An electron in a half disc with a harmonic potential: Temple and Lehmann bounds

In effective atomic units, H = −½∇² + 0.125r² acts in the 2D continuum region r < 3, 0 < φ < π, with ψ = 0 at r = 3 and ψ = 0 on the flat part of the boundary. Enclose E, the lowest level with the angular factor sin φ. Levels are counted within that sector.

Bounds, including intermediate ones, are rounded outwards (lower ones down, upper ones up). Gaps and percentages come from the printed numbers.

If E < ρ ≤ E₂, the second level, then (H − E)(H − ρ) ≥ 0. That gives Temple's E ≥ ⟨H⟩ − variance/(ρ − ⟨H⟩) whenever ⟨H⟩ < ρ. Since 0.125r² ≥ 0, and the second level without it is at least 2.734, E₂ ≥ 2.734. Rounding down, take ρ = 2.7.

The angular factor is an eigenfunction of the angular Laplacian with eigenvalue −1. Put r = 3x and write the radial function as r f(x). On 0 < x < 1,
  Hf = [−4x f″ − 12f′ + 81x³ f]/(72x).
The measure is x³ dx, and f needs f(1) = 0. The first three basis functions are
  f₁ = 1 − x²,  Hf₁ = 4/9 + (9/8)x² − (9/8)x⁴
  f₂ = x² − x⁴,  Hf₂ = −4/9 + (4/3)x² + (9/8)x⁴ − (9/8)x⁶
  f₃ = x⁴ − x⁶,  Hf₃ = −(4/3)x² + (8/3)x⁴ + (9/8)x⁶ − (9/8)x⁸
i, j | ⟨fᵢ, fⱼ⟩ | ⟨fᵢ, Hfⱼ⟩ | ⟨Hfᵢ, Hfⱼ⟩
1, 1 | 1/24 | 241/4320 | 21067/207360
1, 2 | 1/60 | 241/8640 | 30691/362880
2, 2 | 1/120 | 61/3024 | 99517/967680
1, 3 | 1/120 | 83/5040 | 42955/580608
2, 3 | 1/210 | 583/40320 | 154877/1451520
3, 3 | 1/336 | 79/6720 | 119333/967680

Alone, f₁ has ⟨H⟩ = 241/180 ≈ 1.3389 and variance 0.6457. Subtracting 0.6457/1.361 ≈ 0.4744 gives E ≥ 0.864.
The 2×2 secular equation 12096ε² − 65424ε + 60491 = 0 has roots 1.1837 and 4.2252 (rounded up), so E ≤ 1.1837. Lehmann's vector, which maximizes the Temple bound, is near
  f = 5f₁ − 3f₂ = 5 − 8x² + 3x⁴,
  Hf = 32/9 + (13/8)x² − 9x⁴ + (27/8)x⁶,
with ⟨H⟩ = 2795/2331 ≈ 1.19906 and variance 0.06744. Subtracting 0.06744/1.501 ≈ 0.04493 gives E ≥ 1.1541.
The 3×3 secular equation ε³ − 14.8333ε² + 49.6328ε − 39.3649 ≈ 0 has roots 1.1700, 3.2228 and 10.441 (rounded up), so E ≤ 1.1700. Lehmann's vector is near
  f = 16f₁ − 18f₂ + 7f₃ = 16 − 34x² + 25x⁴ − 7x⁶,
  Hf = 136/9 − (46/3)x² − (235/12)x⁴ + (225/8)x⁶ − (63/8)x⁸,
with ⟨H⟩ = 324881/276948 ≈ 1.173076 and variance 0.008334. Subtracting 0.008334/1.527 ≈ 0.005458 gives E ≥ 1.16761.

More polynomials close the gap, which is given relative to Δ = E₂ − E ≈ 1.94:
functions | Ritz upper | Temple with Ritz's vector | Lehmann lower | gap/Δ | seconds
1 | 1.34 | 0.86 | 0.86 | 0.25 | 0.001
2 | 1.184 | 1.073 | 1.155 | 0.015 | 0.002
3 | 1.1700 | 1.1595 | 1.1678 | 0.0011 | 0.004
4 | 1.16936 | 1.16889 | 1.16924 | 6.2e-5 | 0.004
6 | 1.169345868 | 1.169345703 | 1.169345830 | 2.0e-8 | 0.007

The lower bound that each floor gives, with three functions (the last is min Hψ/ψ for a polynomial with one node):
floor | ρ | Lehmann
potential's minimum | 2.734 | 1.16794
local energy | 3.11 | 1.16928
At ρ = 2.7, raising the lower bound from 1.1678 to 1.169345830 closes 70% of the 3-function gap.

The sector's lowest level of H + gr² is concave in g, with slope ⟨r²⟩. Local-energy bounds put it above 1.19586 at g = 0.01, above 1.14257 at g = −0.01 and below 1.16935 at g = 0. The two chords give 2.651 ≤ ⟨r²⟩ ≤ 2.678.